Which orbitals give the best lower bound from a few operators: 4 electrons in 3 orbitals of the acetaldehyde enolate with its C2–H6 bond stretched to 2.90 Å

The acetaldehyde enolate (C₂H₃O⁻, SMILES C=C[O-], with its heavy atoms numbered from the left), with its C2–H6 bond stretched from 1.14 to 2.90 Å. Bond lengths in Å: C2–O 1.26. We keep 4 electrons in 3 localized RHF/cc-pVDZ orbitals, and freeze the other 20. Filled in the mean field: 1 = π(C2–O), 2 = s(H6). Empty: 3 = σ*(O–C2–H6).

Let a_p and b_p remove an up and a down electron from orbital p, and E_pq = a_p†a_q + b_p†b_q. Then H = Σ h_pq E_pq + ½ Σ (pq|rs) (E_pq E_rs − δ_qr E_ps) is defined by these rounded integrals, with h_pq = h_qp and (pq|rs) = (qp|rs) = (rs|pq). Any others are set to zero. That can drop small repulsion integrals, apart from their mean field, which we add to h. With that and the rounding, this H is only a model of the active space. Energies are in millihartree.
h11 = −1339, h22 = −868, h33 = −916, h12 = 23, h13 = 52, h23 = 66
(11|11) = 610, (11|22) = 192, (11|33) = 468, (22|22) = 435, (22|33) = 266, (33|33) = 506
(12|12) = 11, (13|13) = 133, (23|23) = 68
(11|12) = 15, (11|13) = −109, (11|23) = −89, (22|12) = 3, (22|13) = 34, (22|23) = 78, (33|12) = −18, (33|13) = 30, (33|23) = −79
(12|13) = −34, (12|23) = 12, (13|23) = −6

E₀ is the lowest energy of this finite-basis H for 4 electrons with total spin 0. ⟨H⟩ is linear in the moments γ_pq = ⟨E_pq⟩ and Γ(pq|rs) = ⟨E_pq E_rs⟩ − δ_qr γ_ps, the spin-free one- and two-electron reduced density matrices (RDMs). As H is real, we can take the state to be real, with γ_pq = γ_qp and Γ(pq|rs) = Γ(rs|pq) = Γ(qp|sr). Minimizing ⟨H⟩ over all values of the moments that meet a chosen set of necessary conditions is a semidefinite program, and gives a lower bound (the variational 2-RDM method, or bootstrap).

Our operators are the excitations E_pq, the triplet excitations M_pq = √6 b_p†a_q, the singlet pairs S_pq = b_q a_p + b_p a_q, the triplet pairs T_pq = √6 a_q a_p, the hole pairs S† and T†, and c_p = √2 a_p and c†. The square roots only clear fractions. Averaging a state over all directions of its spin leaves γ and Γ unchanged, so we always do so, for trial states too. Then γ and Γ determine the averages of our operators' products. Normal ordering gives
⟨E_pq†E_rs⟩ = δ_pr γ_qs + Γ(qp|rs)
⟨M_pq†M_rs⟩ = 3δ_pr γ_qs − Γ(qp|rs) − 2Γ(qs|rp)
⟨S_pq†S_rs⟩ = Γ(pr|qs) + Γ(ps|qr)
For holes, add 2δ_pq w_rs + 2δ_rs w_pq − δ_ps w_rq − δ_rq w_ps to each Γ(pq|rs), where w = δ − γ.

The N-representability conditions that we impose are:
- Sum rules, two for the number of electrons and one for the total spin: R = Σ γ_pp − 4, R_pq = Σ_r Γ(pq|rr) − 3γ_pq and V_pq = Σ_r Γ(pr|rq) are zero.
- Box bounds: 0 ≤ γ_pp ≤ 2, 0 ≤ Γ(pp|qq) ≤ 4, and any other γ is within ±1 and Γ within ±2.
- ⟨A†A⟩ ≥ 0 for each single operator A above.
- The square O†O has ⟨O†O⟩ ≥ 0 for every real combination O of the operators in a chosen basis, so that their moment matrix ⟨A†B⟩ is positive semidefinite. It has a block for each type of operator, and the constant 1 counts as type E. Complete blocks give the P (S, T), Q (S†, T†) and G (E, M) conditions. With only two holes, Q alone would already be exact.

This H is small enough to diagonalize, so we do that first. To make a trial state, we take the main kets of the exact lowest state, and optimize and round their amplitudes. This trial state, which we don't normalize, gives an upper bound. In its kets, pq creates the singlet pair a_p†b_q† + a_q†b_p†, and pp creates a_p†b_p†.
ψ = 100|11 22⟩ − 15|22 33⟩ − 8|11 33⟩ + 4|13 22⟩ − 2|11 23⟩
Its energy is U ≈ −2648.505, and its correlation energy, counted from its first ket, is 26. The orbitals hold 1.95, 1.99 and 0.06 electrons. By the gap we mean U minus the lower bound, and by a gain or loss a rise or fall of the lower bound. We also solve with complete blocks beforehand, and use that bound and E₀ to judge our progress and decide when to stop.

We start with an empty basis. The bound is then −5069.

A complete block is the same condition in any orbitals, but a few operators are not, and nor are the box bounds. We add up to 14 operators in these orbitals, and then start again in atom-centred orbitals that span the same space. To set that budget, we made a first run in each set of orbitals, not shown here. Each could go past 14 operators while its gap was still large, but had to stop once it had 26 or more. They added 12 and 14 respectively. We took the smallest number, but at least 14. At each step we look for single operators or small groups that would rule out the current minimizer, and shortlist them, mainly by cheap estimates that use ψ. We try each candidate by solving again, and keep the one that raises the bound most per operator. Those that we show or work through are picked afterwards: the winner, and a sample that favours large gains and violations. Choices are made before rounding, and ties or very near ties are broken arbitrarily. Gains, losses and computed bounds follow from the rounded gaps, so a very small gain or loss shows as zero. Moments, matrix entries, weights and other diagnostics are each rounded from unrounded values, so they can disagree in the last digits, or show as zero when small. Numbers are computed in floating point unless they are called proved. Proved bounds are rounded outwards, and the windows between them come from the printed numbers, as do percentages. By the minimizer we mean the optimal moments, taken near their analytic centre if they aren't unique.

The dual solution is a certificate: it writes ⟨H⟩ as the bound plus nonnegative terms, such as weighted squares. A term's slack is its value in ψ, so the slacks add up to the gap and show where the bound, or ψ, falls short. In a tight certificate, an operator's square can therefore have a large weight only if the operator nearly annihilates ψ. A certificate's split into squares isn't unique, so squares that we quote in different places can come from different splits.

Step 1. The gap is 2420. We try 22 candidates, and show 10.
Terms with most slack, taking at most one from each block: 268(2 + Γ(22|23)) has 526; 207(2 − Γ(11|13)) has 399.
(a) The minimizer has Γ(11|13) = 2 (0.08 in ψ; coefficient −218 in ⟨H⟩, counting every term with this moment), γ13 = −0.67 (0.07 in ψ; coefficient 104 in ⟨H⟩), γ11 = 2, γ33 = 0, Γ(11|11) = 2, Γ(11|33) = 0 and Γ(13|31) = 0. For O = M11 + M13,
⟨O†O⟩ = [3γ11 − 3Γ(11|11)] + [3γ33 − 2Γ(11|33) − Γ(13|31)] + 2[3γ13 − 3Γ(11|13)] = 0.00 + 0.00 − 16.02 = −16.02, against 0.1 in ψ.
Adding M11 and M13 would constrain Γ(11|13), whose box-bound term has slack 399. They gain 698.
(b) The minimizer has Γ(22|23) = −2 (−0.04 in ψ; coefficient 156 in ⟨H⟩) and Γ(11|13) = 2 (0.08 in ψ; coefficient −218 in ⟨H⟩). For A = M13, B = M23, C = M11 and D = M22,
⟨A†A⟩ = 3γ33 − 2Γ(11|33) − Γ(13|31) = 0
⟨A†B⟩ = −2Γ(12|33) − Γ(13|32) = −6, ⟨B†B⟩ = 3γ33 − 2Γ(22|33) − Γ(23|32) = 0
⟨A†C⟩ = 3γ13 − 3Γ(11|13) = −8, ⟨B†C⟩ = −Γ(11|23) − 2Γ(12|31) = −2, ⟨C†C⟩ = 3γ11 − 3Γ(11|11) = 0
⟨A†D⟩ = −2Γ(12|23) − Γ(13|22) = 2, ⟨B†D⟩ = 3γ23 − 3Γ(22|23) = 8, ⟨C†D⟩ = −Γ(11|22) − 2Γ(12|21) = 0, ⟨D†D⟩ = 3γ22 − 3Γ(22|22) = 0
So O = A + B + 0.7C − 0.7D has ⟨O†O⟩ = −40, against 0.1 in ψ.
Adding M11, M13, M22 and M23 would constrain Γ(22|23), Γ(11|13), Γ(11|23), Γ(13|22) and 2 more, whose box-bound terms have slack 526 + 399 + 278 + 219 + 108 = 1530. They gain 1620.
Gains from other candidates: E13, E23, E31 and E33 → 555; M11 and M31 → 418; M13 and M33 → 142; M22 and M23 → 720; M23 and M33 → 92; S12, S13, S23 and S33 → 1143; S11†, S12† and S13† → 1014; S22† and S23† → 720.
We keep M11, M13, M22 and M23. Since M13 puts an electron into the nearly full π(C2–O), it nearly annihilates ψ, and its square averages to only 0.13 there. The new certificate has M13 in the square of M11 + 0.9 M13 + 0.21 M23 − 0.11 M22, with weight 51, and its cross terms with M13 supply 21 of the coefficient 24 of Γ(12|23) in ⟨H⟩.

Step 2. The gap is 800. We try 22 candidates, and show 9.
Terms with most slack: 133(2 + Γ(13|13)) has 227; 68(2 − Γ(12|13)) has 136; 68(2 + Γ(23|23)) has 125.
(a) The minimizer has Γ(13|23) = 2 (0.00 in ψ; coefficient −12 in ⟨H⟩) and Γ(11|13) = 2 (0.08 in ψ; coefficient −218 in ⟨H⟩). For A = M31, B = M11 and C = M23,
⟨A†A⟩ = 3γ11 − 2Γ(11|33) − Γ(13|31) = 0
⟨A†B⟩ = −3Γ(11|13) = −6, ⟨B†B⟩ = 3γ11 − 3Γ(11|11) = 3
⟨A†C⟩ = −3Γ(13|23) = −6, ⟨B†C⟩ = −Γ(11|23) − 2Γ(12|31) = −3, ⟨C†C⟩ = 3γ33 − 2Γ(22|33) − Γ(23|32) = 3
So O = A + 0.7B + 0.7C has ⟨O†O⟩ = −17, against 5.5 in ψ.
Adding M31 would constrain Γ(13|13), Γ(13|23), Γ(12|23) and Γ(11|13), whose box-bound terms have slack 227 + 24 + 1 + 1 = 253. It gains 244.
(b) The minimizer has γ33 = 2 (0.06 in ψ), Γ(23|23) = −2 (−0.15 in ψ; coefficient 68 in ⟨H⟩), Γ(22|22) = 0 (1.99 in ψ), γ22 = 1 and Γ(33|33) = 2. For O = S22† + S33†,
⟨O†O⟩ = [4 − 4γ22 + 2Γ(22|22)] + [4 − 4γ33 + 2Γ(33|33)] + 4Γ(23|23) = 0.00 + 0.00 − 8.00 = −8.00, against 3.3 in ψ.
Adding S22† and S33† would constrain Γ(23|23), whose box-bound term has slack 125. They gain 136.
(c) The minimizer has Γ(11|12) = −2 (0.00 in ψ; coefficient 30 in ⟨H⟩), γ11 = 1 (1.95 in ψ), Γ(12|21) = 1 (−1.94 in ψ; coefficient 11 in ⟨H⟩), Γ(11|11) = 0 and Γ(11|22) = 1. For O = M21 − 0.8 M11,
⟨O†O⟩ = [3γ11 − 2Γ(11|22) − Γ(12|21)] + 0.64[3γ11 − 3Γ(11|11)] + 4.8Γ(11|12) = 0.00 + 1.92 − 9.60 = −7.68, against 0.05 in ψ.
Adding M21 would constrain Γ(12|13), Γ(11|12), γ12 and Γ(12|23), whose box-bound terms have slack 136 + 48 + 41 + 1 = 226. It gains 297.
Gains from other candidates: E13 and E31 → 208; S11, S22 and S33 → 274; S11 and S23 → 125; S11† and S22† → 22; S11†, S22† and S33† → 424; S13† and S22† → 48.
We keep M21, which moves an electron from π(C2–O) to s(H6) and flips its spin. Since M21 puts an electron into the nearly full s(H6), it nearly annihilates ψ, and its square averages to only 0.040 there. The new certificate has M21 in the square of M21 − 0.58 M23 − 0.32 M11 + 0.31 M13 + …, with weight 37, and its cross terms with M21 supply all of the coefficient −68 of Γ(12|13) in ⟨H⟩.

Step 3. The gap is 503. We try 22 candidates, and show 11.
(a) The minimizer has Γ(13|23) = 2 (0.00 in ψ; coefficient −12 in ⟨H⟩) and Γ(13|13) = −2 (−0.29 in ψ; coefficient 133 in ⟨H⟩). For A = M31, B = M13 and C = M23,
⟨A†A⟩ = 3γ11 − 2Γ(11|33) − Γ(13|31) = 0.91
⟨A†B⟩ = −3Γ(13|13) = 6, ⟨B†B⟩ = 3γ33 − 2Γ(11|33) − Γ(13|31) = 2.09
⟨A†C⟩ = −3Γ(13|23) = −6, ⟨B†C⟩ = −2Γ(12|33) − Γ(13|32) = 0.73, ⟨C†C⟩ = 3γ33 − 2Γ(22|33) − Γ(23|32) = 2.09
So O = A − 0.7B + 0.7C has ⟨O†O⟩ = −15, against 4.7 in ψ.
Adding M31 would constrain Γ(13|13) and Γ(13|23), whose box-bound terms have slack 227 + 24 = 251. It gains 219.
(b) The minimizer has Γ(12|32) = −2 (0.01 in ψ; coefficient 24 in ⟨H⟩), Γ(22|22) = 0 (1.99 in ψ), Γ(11|33) = 2 and Γ(13|31) = −1. For O = S22 + 0.9 S13,
⟨O†O⟩ = 2Γ(22|22) + 0.81[Γ(11|33) + Γ(13|31)] + 3.6Γ(12|32) = 0.00 + 0.81 − 7.20 = −6.39, against 4.0 in ψ.
Adding S13 and S22 would constrain Γ(12|32), whose box-bound term has slack 48. They gain 44.
(c) The minimizer has Γ(12|12) = −2 (0.02 in ψ; coefficient 11 in ⟨H⟩) and Γ(23|23) = −2 (−0.15 in ψ; coefficient 68 in ⟨H⟩). For A = S11†, B = S22† and C = S33†,
⟨A†A⟩ = 4 − 4γ11 + 2Γ(11|11) = 0
⟨A†B⟩ = 2Γ(12|12) = −4, ⟨B†B⟩ = 4 − 4γ22 + 2Γ(22|22) = 0
⟨A†C⟩ = 2Γ(13|13) = −4, ⟨B†C⟩ = 2Γ(23|23) = −4, ⟨C†C⟩ = 4 − 4γ33 + 2Γ(33|33) = 0
So O = A + B + C has ⟨O†O⟩ = −24, against 2.3 in ψ.
Adding S11†, S22† and S33† would constrain Γ(13|13), Γ(23|23) and Γ(12|12), whose box-bound terms have slack 227 + 125 + 22 = 374. They gain 416.
Gains from other candidates: E13 and E31 → 191; E23 and E32 → 68; M32 → 174; S11, S22 and S33 → 255; S13, S22 and S33 → 142; S22 and S33 → 91; S12† and S13† → 31; S22† and S23† → 31.
We keep M31, which moves an electron from π(C2–O) to σ*(O–C2–H6) and flips its spin.

In tables, O combines the new operators, and perhaps some already in the basis, so that its square has a negative average at the minimizer.

Step 4. The gap is 284.0. We try 22 candidates, and show 9.
The off-diagonal moments that lower the minimizer's energy most, relative to ψ, are Γ(23|23) = −2 (−0.15 in ψ; coefficient 68 in ⟨H⟩), Γ(22|23) = −0.79 (−0.04 in ψ; coefficient 156 in ⟨H⟩) and Γ(13|31) = −0.70 (−0.01 in ψ; coefficient 133 in ⟨H⟩).
add | O | ⟨O†O⟩ | in ψ | gain
E12, E23, E32 | E23 + 0.7 E12 + 0.7 E32 | −4.0 | 0.72 | 119.6
E21, E23, E32 | E32 + 0.8 E23 + 0.7 E21 | −4.1 | 1.7 | 116.4
M12 | M12 − M21 | −11 | 0.3 | 118.9
M32 | M21 − 0.9 M32 | −8.7 | 4.8 | 145.5
S13, S22, S33 | S22 + 0.8 S13 + 0.7 S33 | −10 | 3.6 | 129.5
S11†, S22†, S33† | S22† + 0.8 S11† + 0.7 S33† | −13 | 1.0 | 223.8
S13†, S22†, S33† | S22† + 0.8 S13† + 0.6 S33† | −11 | 0.9 | 198.2
S22†, S23† | S22† + 0.8 S23† | −1.6 | 0.02 | 78.6
S22†, S33† | S22† + 0.9 S33† | −6.2 | 2.6 | 129.5
We keep M32, which moves an electron from s(H6) to σ*(O–C2–H6) and flips its spin. The new certificate has M32 in the square of M13 + 0.91 M11 + 0.78 M23 − 0.35 M32 + …, with weight 41, and its cross terms with M32 supply all of the coefficient 68 of Γ(23|23) in ⟨H⟩.

Steps 5 to 8, showing only what we keep:
step | gap | add | O | ⟨O†O⟩ | in ψ | gain
5 | 138.5 | M12 | M12 − M21 | −12 | 0.3 | 97.0
6 | 41.5 | S11†, S13† | S13† − 0.9 S11† | −1.1 | 0.03 | 29.4
7 | 12.12 | S33† | S11† + 0.2 S33† | −0.11 | 0.010 | 11.18
8 | 0.941 | S22† | S11† + S22† + 0.2 S33† | −0.17 | 0.003 | 0.871

With 12 operators added, the bound is −2648.575 and the gap is 0.070. We stop here, because little is left to gain in this way.

The sum-of-squares certificate for the conditions that we chose, rounded to rational numbers and verified in exact arithmetic, proves E₀ ≥ −2648.576. These are some of its main squares:
weight | operator | slack
189 | S13† − 0.41 S11† + … | 0.005
142 | S11† + 0.19 S22† + 0.16 S33† | 0.001
33 | M13 + 0.36 M21 + 0.22 M12 − 0.16 M31 + … | 0.009
To see why S11† and S33† go together, note that S11†|22 33⟩ = S33†|11 22⟩. These kets have amplitudes −15 and 100 in ψ, so they cancel in S11† + 0.15 S33†. Its square averages to 0 in ψ, against 0.087 for S11† alone.
Note that M13|22 33⟩ = −M31|11 22⟩. These kets have amplitudes −15 and 100 in ψ, so they cancel in M13 − 0.15 M31. Its square averages to 0.0001 in ψ, against 0.13 for M13 alone.

With the trial state, we have proved −2648.576 ≤ E₀ ≤ −2648.505, a window of 0.071, or 0.27% of ψ's correlation energy. Our earlier diagonalization gave E₀ ≈ −2648.575, so the lower bound is off by 0.001 and the upper by 0.070.

Now take atom-centred orbitals. In terms of the first set of orbitals χ, they are:
1 = sp(C2) ≈ −0.51χ1 + 0.33χ2 − 0.80χ3
2 = p(O) ≈ 0.86χ1 + 0.13χ2 − 0.49χ3
3 = s(H6) ≈ 0.06χ1 + 0.93χ2 + 0.35χ3
The integrals are rounded afresh, so E₀ may change a little:
h11 = −1019, h22 = −1276, h33 = −828, h12 = 151, h13 = −34, h23 = −11
(11|11) = 647, (11|22) = 358, (11|33) = 215, (22|22) = 795, (22|33) = 152, (33|33) = 508
(12|12) = 6, (13|13) = 5
(11|12) = 6, (11|13) = −24, (22|12) = 6, (22|13) = −13, (22|23) = −7, (33|12) = 4, (33|13) = −4, (33|23) = −7

As before, we first diagonalize H, solve with complete blocks, and make a trial state:
ψ = 50|22 33⟩ − 43|12 33⟩ + 28|13 22⟩ + 19|11 23⟩ + 15|11 33⟩ + 6|11 22⟩
Its energy is U ≈ −2649.734, and its correlation energy, counted from the determinant of its most occupied natural orbitals, is 27. The orbitals hold 0.83, 1.44 and 1.73 electrons.

With the same starting basis, the bound is −2984.

Step 1. The gap is 334. We try 22 candidates, and show 10.
Off the diagonal, the energy is lowered most by Γ(11|13) = 2 (0.23 in ψ; coefficient −48 in ⟨H⟩), γ12 = −1 (−0.76 in ψ; coefficient 302 in ⟨H⟩), γ13 = 1 (0.55 in ψ; coefficient −68 in ⟨H⟩) and Γ(13|22) = 2 (0.90 in ψ; coefficient −26 in ⟨H⟩).
add | O | ⟨O†O⟩ | in ψ | gain
E11, E13, E31 | E11 − 0.9 E13 − 0.7 E31 | −7.1 | 0.75 | 75
M11, M13, M31 | M31 − 0.7 M13 + 0.4 M11 | −11 | 1.2 | 103
M11, M31 | M31 + 0.8 M11 | −7.7 | 0.35 | 77
M12, M21 | M21 − 0.8 M12 | −7.7 | 2.7 | 12
M13, M31 | M13 − M31 | −12 | 3.7 | 10
S11, S13 | S11 − 0.8 S13 | −5.1 | 0.31 | 75
S13†, S33† | S33† + 0.8 S13† | −5.1 | 0.12 | 56
T12, T13, T23 | T13 − 0.4 T12 + 0.4 T23 | −2.9 | 0.18 | 126
T13, T23 | T13 + 0.6 T23 | −2.5 | 0.20 | 20
c1†, c2†, c3† | c2† − 0.4 c1† + 0.4 c3† | −1.0 | 0.06 | 126
We keep T12, T13 and T23. Note that T13|12 33⟩ = T23|22 33⟩. These kets have amplitudes −43 and 50 in ψ, so they cancel in T13 + 0.86 T23. Its square averages to 0.35 in ψ, against 1.7 for T13 alone. The new certificate has T23 in the square of T23 + 0.92 T13 + 0.41 T12, with weight 59.

Step 2. The gap is 208.2. We try 22 candidates, and show 9.
Terms with most slack: 18(2 + Γ(13|33)) has 45; 22(2 − Γ(11|13)) has 39.
(a) The minimizer has Γ(11|13) = 2 (0.23 in ψ; coefficient −48 in ⟨H⟩), Γ(13|33) = −2 (0.51 in ψ; coefficient −8 in ⟨H⟩), γ11 = 1, γ13 = 0.48, γ33 = 1.77, Γ(11|11) = 0, Γ(11|33) = 1.77, Γ(13|31) = −0.54 and Γ(33|33) = 1.54. For O = E11 − E13 − 0.6 E33,
⟨O†O⟩ = [γ11 + Γ(11|11)] + [γ33 + Γ(13|31)] + 0.36[γ33 + Γ(33|33)] − 2[γ13 + Γ(11|13)] − 1.2Γ(11|33) + 1.2Γ(13|33) = 1.00 + 1.23 + 1.19 − 4.96 − 2.12 − 2.40 = −6.06, against 1.1 in ψ.
Adding E11, E13 and E33 would constrain Γ(13|33) and Γ(11|13), whose box-bound terms have slack 45 + 39 = 84. They gain 82.9.
(b) The minimizer has Γ(12|31) = −2 (−0.64 in ψ; coefficient 0 in ⟨H⟩), Γ(11|23) = −0.74 (0.46 in ψ; coefficient 0 in ⟨H⟩), γ22 = 1.23, Γ(22|33) = 2 and Γ(23|32) = −1. For O = M32 − 0.8 M11,
⟨O†O⟩ = [3γ22 − 2Γ(22|33) − Γ(23|32)] + 0.64[3γ11 − 3Γ(11|11)] + 1.6[Γ(11|23) + 2Γ(12|31)] = 0.69 + 1.92 − 7.58 = −4.97, against 0.40 in ψ.
Adding M11 and M32 would constrain Γ(12|31), whose box-bound term has slack 19. They gain 14.9.
(c) For O = M31 + 0.8 M11,
⟨O†O⟩ = [3γ11 − 2Γ(11|33) − Γ(13|31)] + 0.64[3γ11 − 3Γ(11|11)] − 4.8Γ(11|13) = 0.00 + 1.92 − 9.60 = −7.68, against 0.35 in ψ.
Adding M11 and M31 would constrain Γ(11|13), whose box-bound term has slack 39. They gain 64.1.
Gains from other candidates: E21 and E31 → 15.9; M13 and M33 → 28.3; M21, M31 and M33 → 74.7; M31 and M33 → 53.1; S11 and S13 → 63.8; S13† and S33† → 53.3.
We keep M11 and M31. The operator M11 + 2.1 M31 puts an electron into the bonding combination of sp(C2) and s(H6), φ1 + 2.1φ3 (where φ_p is orbital p), which already holds 1.99 electrons. So its square averages to only 0.17 in ψ, against 1.8 for M11 alone. The new certificate has M11 in the square of M31 + 0.13 M11, with weight 53, and its cross terms with M11 supply −40 of the coefficient −48 of Γ(11|13) in ⟨H⟩.

Step 3. The gap is 144.1. We try 22 candidates, and show 10.
Slack in each block or other part of the certificate, leaving out any that rounds to zero: box bounds 67, single operators 35, M 7, T 35.
Terms with most slack: the square of T13 + 0.87 T23 − 0.21 T12 with weight 57 has 31; 18(2 − Γ(13|22)) has 20; 14(2 + Γ(12|31)) has 19.
(a) The minimizer has Γ(13|33) = −1.05 (0.51 in ψ; coefficient −8 in ⟨H⟩) and Γ(11|23) = −0.99 (0.46 in ψ; coefficient 0 in ⟨H⟩). For A = M31, B = M21 and C = M33,
⟨A†A⟩ = 3γ11 − 2Γ(11|33) − Γ(13|31) = 0.05
⟨A†B⟩ = −2Γ(11|23) − Γ(12|31) = 3.97, ⟨B†B⟩ = 3γ11 − 2Γ(11|22) − Γ(12|21) = 0.05
⟨A†C⟩ = 3γ13 − 3Γ(13|33) = 4.23, ⟨B†C⟩ = −Γ(12|33) − 2Γ(13|32) = −3.20, ⟨C†C⟩ = 3γ33 − 3Γ(33|33) = 0.39
So O = A − 0.9B − 0.9C has ⟨O†O⟩ = −20, against 0.9 in ψ.
Adding M21 and M33 would constrain Γ(12|31) and Γ(13|32), whose box-bound terms have slack 19 + 4 = 23. They gain 43.8, and separately they gain 18.0 and 23.0.
(b) The minimizer has Γ(12|12) = −2 (0.17 in ψ; coefficient 6 in ⟨H⟩). For A = M12, B = M21 and C = M13,
⟨A†A⟩ = 3γ22 − 2Γ(11|22) − Γ(12|21) = 0.34
⟨A†B⟩ = −3Γ(12|12) = 6, ⟨B†B⟩ = 3γ11 − 2Γ(11|22) − Γ(12|21) = 0.05
⟨A†C⟩ = 3γ23 − 2Γ(11|23) − Γ(12|31) = 4.99, ⟨B†C⟩ = −3Γ(12|13) = 0, ⟨C†C⟩ = 3γ33 − 2Γ(11|33) − Γ(13|31) = 2.61
So O = A − 0.8B − 0.5C has ⟨O†O⟩ = −14, against 3.8 in ψ.
Adding M12, M13 and M21 would constrain Γ(12|31), Γ(12|12) and Γ(13|13), whose box-bound terms have slack 19 + 13 + 10 = 42. They gain 91.3, and separately they gain 0.0, 10.2 and 18.0.
(c) The minimizer has Γ(13|13) = −2 (0.07 in ψ; coefficient 5 in ⟨H⟩), γ11 = 1.02, γ33 = 1.87, Γ(11|33) = 1.89 and Γ(13|31) = −0.77. For O = M31 − 0.8 M13,
⟨O†O⟩ = [3γ11 − 2Γ(11|33) − Γ(13|31)] + 0.64[3γ33 − 2Γ(11|33) − Γ(13|31)] + 4.8Γ(13|13) = 0.05 + 1.66 − 9.60 = −7.89, against 2.5 in ψ.
Adding M13 would constrain Γ(13|13), whose box-bound term has slack 10. It gains 10.2.
Gains from other candidates: E21 and E31 → 18.3; M21 → 18.0; M22 → 23.0; M32 → 22.0; M33 → 23.0; S11 and S22 → 11.5; S12† and S13† → 18.3.
We keep M12, M13 and M21. The new certificate has M13 in the square of M12 + 0.69 M11 − 0.57 M13 + 0.48 M21 + …, with weight 26, and its cross terms with M13 supply −60 of the coefficient −68 of γ13 in ⟨H⟩.

Step 4. The gap is 52.8. We try 22 candidates, and show 9.
Terms with most slack: 18(2 − Γ(13|22)) has 20; the square of T13 + 0.88 T23 + 0.21 T12 with weight 29 has 8; the square of S22† with weight 77 has 8.
(a) The minimizer has Γ(12|22) = −1.70 (−0.61 in ψ; coefficient 12 in ⟨H⟩), γ22 = 1.38, Γ(11|22) = 1.19, Γ(12|21) = 0.12 and Γ(22|22) = 0.76. For O = M12 − M22,
⟨O†O⟩ = [3γ22 − 2Γ(11|22) − Γ(12|21)] + [3γ22 − 3Γ(22|22)] + 6Γ(12|22) = 1.64 + 1.86 − 10.20 = −6.70, against 0.09 in ψ.
Adding M22 would constrain Γ(13|22), whose box-bound term has slack 20. It gains 26.4.
(b) The minimizer has Γ(13|33) = −0.76 (0.51 in ψ; coefficient −8 in ⟨H⟩) and Γ(13|32) = 2 (0.88 in ψ; coefficient 0 in ⟨H⟩). For A = M33, B = M31 and C = M12,
⟨A†A⟩ = 3γ33 − 3Γ(33|33) = 1.07
⟨A†B⟩ = 3γ13 − 3Γ(13|33) = 3.83, ⟨B†B⟩ = 3γ11 − 2Γ(11|33) − Γ(13|31) = 0.42
⟨A†C⟩ = −Γ(12|33) − 2Γ(13|32) = −3.62, ⟨B†C⟩ = −3Γ(12|13) = 0.52, ⟨C†C⟩ = 3γ22 − 2Γ(11|22) − Γ(12|21) = 1.64
So O = A − 0.8B + 0.7C has ⟨O†O⟩ = −10, against 0.6 in ψ.
Adding M33 would constrain Γ(13|32), whose box-bound term has slack 4. It gains 26.4.
(c) The minimizer has Γ(13|32) = 2 (0.88 in ψ; coefficient 0 in ⟨H⟩) and Γ(12|33) = −0.38 (−1.40 in ψ; coefficient 8 in ⟨H⟩). For A = S23†, B = S13† and C = S12†,
⟨A†A⟩ = 2 − γ22 − γ33 + Γ(22|33) + Γ(23|32) = 0.28
⟨A†B⟩ = −γ12 + Γ(12|33) + Γ(13|32) = 2.41, ⟨B†B⟩ = 2 − γ11 − γ33 + Γ(11|33) + Γ(13|31) = 0.44
⟨A†C⟩ = −γ13 + Γ(12|23) + Γ(13|22) = 1.95, ⟨B†C⟩ = −γ23 + Γ(11|23) + Γ(12|31) = −0.47, ⟨C†C⟩ = 2 − γ11 − γ22 + Γ(11|22) + Γ(12|21) = 0.96
So O = A − 0.8B − 0.6C has ⟨O†O⟩ = −5.7, against 0.23 in ψ.
Adding S12†, S13† and S23† would constrain Γ(13|22) and Γ(13|32), whose box-bound terms have slack 20 + 4 = 24. They gain 17.1.
Gains from other candidates: E21 and E22 → 3.8; E22 and E31 → 14.9; M23 → 17.7; S12 and S22 → 3.9; S12 and S23 → 9.8; S13†, S23† and S33† → 26.2.
We keep M22, which flips the spin in p(O). The operator M22 − 0.7 M12 puts an electron into the bonding combination of p(O) and sp(C2), φ2 − 0.7φ1, which already holds 1.96 electrons. So its square averages to only 0.044 in ψ, against 1.5 for M22 alone. The new certificate has M22 in the square of M11 + 0.86 M12 − 0.8 M21 − 0.31 M22 + …, with weight 36, and its cross terms with M22 supply 54 of the coefficient 302 of γ12 in ⟨H⟩.

Steps 5 to 8, showing only what we keep:
step | gap | add | O | ⟨O†O⟩ | in ψ | gain
5 | 26.37 | S12†, S22† | S22† − 0.4 S12† | −0.20 | 0.002 | 21.02
6 | 5.35 | M32 | M32 + 0.8 M12 + 0.8 M21 − 0.4 M13 | −0.74 | 0.016 | 3.30
7 | 2.053 | S11† | S12† − 0.9 S11† | −0.077 | 0.0018 | 1.620
8 | 0.433 | M23 | M21 + 0.9 M31 − 0.3 M23 | −0.022 | 0.017 | 0.401

With 14 operators added, the bound is −2649.766 and the gap is 0.032.

For a proof in whole numbers, we take the conditions that we chose, and leave out operators or split blocks wherever that loses little. We then search for whole numbers near their sum-of-squares certificate for 400⟨H⟩, by lattice reduction and simulated annealing, having found nothing good enough for 20⟨H⟩, 40⟨H⟩ or 100⟨H⟩. Each Gram matrix Z below is given by its lower triangle. It is positive semidefinite, since in Gaussian elimination every pivot is positive, and so Σ Z_AB ⟨A†B⟩ ≥ 0.

M31: 43550
M32: 27676 17900
M21: 992 2167 10568
M11: 7512 5301 5792 10023
M12: 4340 3687 8086 7184 9377
M22: 1918 1408 1070 3877 −382 4782
M13: −333 −703 −4340 −4845 −4739 −1162 2971
M23: 703 0 −3243 −2487 −2167 −1408 1574 1310
Pivots: 43550, 312, 2976, 4763, 1857, 0.21, 0.60, 0.20

S22†: 78258
S12†: −42443 42952
S11†: 12729 −24011 16753
Pivots: 78258, 19933, 0.24

Sum rules: −148488 R + 113857 R11 + 120200 R12 − 7110 R13 + 34035 R22 − 9360 R23 + 65185 R33 + 12106 V11 + 58500 V12 + 3912 V13 − 17205 V22 + 3760 V23 + 36415 V33
Subtract the averages of all these from 400⟨H⟩. For example, these coefficients of 400⟨H⟩ split as follows:
γ12: 120800 = 215580 (M) + 265816 (S†) − 360600 (sum rules) + 4 (remainder)
γ13: −27200 = −48528 (M) + 21330 (sum rules) − 2 (remainder)
Γ(11|13): −19200 = −16002 (M) − 3198 (sum rules)
Γ(12|33): 3200 = −117000 (M) + 120200 (sum rules)
Γ(13|22): −10400 = −3288 (M) − 7110 (sum rules) − 2 (remainder)
The remainder is −1059900 + 4γ12 − 2γ13 + 2γ23 + 2Γ(12|31) + 2Γ(13|13) − 2Γ(13|22) − 2Γ(13|33), which by the box bounds is at least −1059924.
So E₀ ≥ −1059924/400. The computed bound was −2649.766, so this shorter proof gives up 0.044.

With the trial state, we have proved −2649.810 ≤ E₀ ≤ −2649.733, a window of 0.077, or 0.29% of ψ's correlation energy. Our earlier diagonalization gave E₀ ≈ −2649.766, so the lower bound is off by 0.044 and the upper by 0.033.

Each set of orbitals has its own trial state, and complete blocks would leave them gaps of 0.070 and 0.032. So to compare them, we give how far each gap is above that:
operators added, at most | localized orbitals | atom-centred orbitals
0 | 2420 | 334
3 | 2420 | 208.2
6 | 283.9 | 144.1
8 | 41.4 | 52.8
11 | 0.871 | 5.32
14 | 0.000 | 0.000
The search in localized orbitals stopped at 12 operators, so its column can't improve beyond that.